Two equal rooms joined by two doors

The hard box 0 < x < 26, 0 < y < 11 has a thin hard wall at x = 13, open for 0 < y < 3 and 4 < y < 9. Bound the lowest levels of the continuum −∇².

Bounds, including those on the lowest level's shift, are rounded outwards (lower ones down, upper ones up). Gaps and the shift come from the printed numbers.

Without the wall, the first levels are 797π²/81796 = 0.09617 and 290π²/20449 = 0.13997. With the doors shut, the first is 290π²/20449 = 0.13997. At energy E, the mode sin qy with q = mπ/11 has κ = √(q² − E), and with unit value at the wall and zero at both ends, its slope drops there by D = 2κ coth 13κ.

Weinstein's method lowers the levels by relaxing ψ = 0 on the wall to the single condition ∫gψ dy = 0. Take g = 8 on (3, 3.25), 4 on (3.25, 3.75), 12 on (3.75, 4), 10 on (9, 9.25) and 1 on (9.25, 11), so that G = ∫g sin qy dy = [8 cos(3q) − 4 cos(13q/4) + 8 cos(15q/4) − 12 cos(4q) + 10 cos(9q) − 9 cos(37q/4) − cos(11q)]/q. At E = 0.121:

m | κ | D | G | G²/D ≤
1 | 0.1985775i | −0.63335 | 7.62384 | −91.77
2 | 0.453065 | 0.9061 | 3.169 | 11.09
3 | 0.7830 | 1.566 | 4.222 | 11.39
4 | 1.08815 | 2.1763 | −8.5227 | 33.38
5 | 1.385 | 2.770 | −3.466 | 4.34
6 | 1.678 | 3.356 | −2.079 | 1.29
7 | 1.9687 | 3.937 | 3.695 | 3.47
8 | 2.258 | 4.516 | 6.484 | 9.31
9 | 2.5467 | 5.093 | −0.767 | 0.12
10 | 2.8347 | 5.669 | −1.275 | 0.29

The later terms add at most 16.08, for a total of at most −1.01. A negative total means that the constraint removes the one level below E, so λ₁ ≥ 0.121. From above, let ψ solve −∇²ψ = Eψ in each room. Across the doors it is piecewise linear, with 0 at the ends and 2 at 1.5, 2 at 2.5, 4 at 4.5, 6 at 6.5 and 3 at 8.5. Its transform is F = [4/3 sin(3q/2) + 4 sin(5q/2) − 4 sin(3q) − 8 sin(4q) + 7 sin(9q/2) + 5/2 sin(13q/2) + 9/2 sin(17q/2) − 6 sin(9q)]/q². At E = 0.124:

m | κ | D | F | F²D ≤
1 | 0.205993i | −0.8239 | 20.7374 | −354.3
2 | 0.44974 | 0.8995 | −4.910 | 21.7
3 | 0.7811 | 1.562 | −4.957 | 38.4
4 | 1.087 | 2.174 | 8.172 | 145.2
5 | 1.384 | 2.768 | 2.558 | 18.2
6 | 1.677 | 3.354 | 1.108 | 4.2
7 | 1.968 | 3.936 | −1.570 | 9.8
8 | 2.2575 | 4.515 | −2.655 | 31.9
9 | 2.546 | 5.092 | −0.017 | 0.1
10 | 2.834 | 5.668 | 0.084 | 0.1

The later terms add at most 56.4, for a total of at most −28.3. This has the sign of ∫|∇ψ|² − Eψ², so λ₁ ≤ 0.124. With several functions of each kind the sums become matrices, whose negative eigenvalues count the levels. The first row below starts afresh, with a constant g on each piece of wall and a single hat function in each door, and later rows subdivide these, most finely near the wall's tips. Levels that the first row already fixes to within 0.05% are left out.

functions g, ψ | λ₁ | λ₃ | λ₅ | λ₁'s gap/shift | time
2, 2 | 0.1195 to 0.1271 | 0.245 to 0.265 | 0.3710 to 0.3791 | 42% | 0.2 s
8, 8 | 0.1213 to 0.1226 | 0.2501 to 0.2533 | 0.3731 to 0.3745 | 7.2% | 0.2 s
15, 18 | 0.12165 to 0.12194 | 0.2509 to 0.2517 | 0.3734 to 0.3737 | 1.6% | 0.2 s
32, 38 | 0.121767 to 0.121797 | 0.2512 to 0.2514 | 0.3735 to 0.3736 | 0.17% | 0.4 s

The shift of λ₁ from the shut room is 0.01817 to 0.01821, and the table divides by the first. This shift is also the splitting from the lowest odd state, since that ignores the doors.